A one-dimensional cluster A₃B₂ with contact forces

The real line holds three bosons A of mass 2 and two bosons B of mass 3. H = Σpᵢ²/2mᵢ + Σgᵢⱼδ(xᵢ − xⱼ) over ten pairs (ħ = 1), where g(AA) = −3, g(AB) = −2 and g(BB) = −2. Is A₃B₂ stable, and where is the bottom E of its spectrum?

Decimal bounds, including those on the margin of stability, are rounded outwards (lower ones down, upper ones up). Percentages come from the printed bounds.

A pair of reduced mass μ has the cusp exp(−κ|x|), with κ = −μg: κ(AA) = 3 × 1 = 3, κ(AB) = 2 × 6/5 = 12/5 and κ(BB) = 2 × 3/2 = 3. So A₂ is bound at −½ × 3 × 3 = −9/2, AB is bound at −½ × 12/5 × 2 = −12/5 and B₂ is bound at −½ × 3 × 2 = −3.

Hall–Post: the internal kinetic energy is the sum of the pairs' relative ones with weights (mᵢ + mⱼ)/12, and each weight divides that pair's energy. That gives E ≥ −3 × (9/2)/(1/3) − 6 × (12/5)/(5/12) − 3/(1/2) = −4053/50 = −81.0600.

Barta: E is at least the least Hψ/ψ of any positive ψ. The product ψ of the ten cusps cancels every δ, and decays in each gap at the rate a = Σκ of the pairs spanning it. With vᵢ = −∂ᵢ ln ψ/mᵢ, the six orderings up to reflection have
ordering | a | v | Hψ/ψ = −Σ½mv² | probability, rounded to sum to 1
AAABB | 54/5, 78/5, 72/5, 51/5 | −27/5, −12/5, 3/5, 7/5, 17/5 | −729/25 − 144/25 − 9/25 − 147/50 − 867/50 = −1389/25 | 0.2252
AABAB | 54/5, 78/5, 81/5, 51/5 | −27/5, −12/5, −1/5, 3, 17/5 | −729/25 − 144/25 − 3/50 − 9 − 867/50 = −1533/25 | 0.2001
AABBA | 54/5, 78/5, 81/5, 54/5 | −27/5, −12/5, −1/5, 9/5, 27/5 | −729/25 − 144/25 − 3/50 − 243/50 − 729/25 = −69 | 0.1890
ABAAB | 54/5, 81/5, 81/5, 51/5 | −27/5, −9/5, 0, 3, 17/5 | −729/25 − 243/50 − 9 − 867/50 = −1509/25 | 0.1927
ABABA | 54/5, 81/5, 81/5, 54/5 | −27/5, −9/5, 0, 9/5, 27/5 | −729/25 − 243/50 − 243/50 − 729/25 = −1701/25 | 0.0910
BAAAB | 51/5, 81/5, 81/5, 51/5 | −17/5, −3, 0, 3, 17/5 | −867/50 − 9 − 9 − 867/50 = −1317/25 | 0.1020
The least value, in AABBA, proves E ≥ −69. The probabilities go as 1/Πa, halved for ABABA and BAAAB with no separate mirror image, and averaging with their unrounded values gives E ≤ −61.0198.

The v need not be a gradient. Squaring ∂ᵢ + mᵢvᵢ proves E ≥ −max Σ½mv² whenever the separation speeds of two neighbours, before and after their exchange, add up to at least −2g: 6 for AA, 4 for AB and 4 for BB. The optimum rounds to this, with v reversed and negated in mirror images.
ordering | v | Σ½mv²
AAABB | −5.59, −2.59, 0.41, 1.59, 3.59 | 61.2486
AABAB | −5.39, −2.39, −0.19, 2.63, 3.62 | 61.39185
AABBA | −5.23, −2.23, −0.14, 1.86, 4.87 | 61.2615
ABAAB | −5.19, −1.99, −0.19, 2.81, 3.7 | 61.34345
ABABA | −5.02, −1.91, 0, 1.91, 5.02 | 61.3451
BAAAB | −3.8, −3, 0, 3, 3.8 | 61.32
In AABBA, for instance, AA has 2 × 3 = 6, AB has 2.09 + 1.91 = 4 with ABABA, BB has 2 × 2 = 4 and BA has 3.01 + 0.99 = 4 with AABAB. Hence E ≥ −61.39185.

For an upper bound, let the rate in a gap depend freely on the two groups that it separates: a = 10.5 for A–A₂B₂, 10.8 for B–A₃B, 15.6 for A₂–AB₂, 16.3 for AB–A₂B and 15.1 for B₂–A₃.
ordering | probability | v | Σ½mv² | contacts Σga
AAABB | 0.2149 | −5.25, −2.55, 0.25, 43/30, 3.6 | 56.65 | −31.5 − 46.8 − 30.2 − 21.6 = −130.1
AABAB | 0.1991 | −5.25, −2.55, −7/30, 2.75, 3.6 | 61.15 | −31.5 − 31.2 − 32.6 − 21.6 = −116.9
AABBA | 0.2048 | −5.25, −2.55, −7/30, 29/15, 5.25 | 67.32 | −31.5 − 31.2 − 32.6 − 21 = −116.3
ABAAB | 0.1906 | −5.25, −29/15, 0, 2.75, 3.6 | 60.17 | −21 − 32.6 − 48.9 − 21.6 = −124.1
ABABA | 0.0980 | −5.25, −29/15, 0, 29/15, 5.25 | 66.34 | −21 − 32.6 − 32.6 − 21 = −107.2
BAAAB | 0.0926 | −3.6, −2.75, 0, 2.75, 3.6 | 54.01 | −21.6 − 48.9 − 48.9 − 21.6 = −141
The unrounded entries give E ≤ −61.1625, and sums of 3, 8 and 24 such functions, with identical particles told apart and then symmetrized, give −61.1915, −61.2182 and −61.2279 (6.1 s).

Against E ≤ −61.2279, relative gaps are 32% for Hall–Post, 13% for Barta and 0.14% for the unrounded v, whose bound is −61.3138 (20 ms). Uncertified, the optimum's multipliers (and the trial state) give probability 0.220 (0.211) to AABBA, 0.205 (0.210) to AAABB and 0.198 (0.198) to AABAB, the trial state's three likeliest orderings, while ⟨δ⟩ is 5.40 (5.36) for AA, 5.24 (5.24) for AB and 5.58 (5.62) for BB.

The same bound on the fragments gives thresholds of at least −34.2261 for B + A₃B, at least −28.3408 for A + A₂B₂, −21 for B₂ + A₃, at least −14.8900 for A₂ + AB₂ and at least −14.7118 for AB + A₂B. So A₃B₂ is stable, by at least 27.0018, or about 44% of |E|.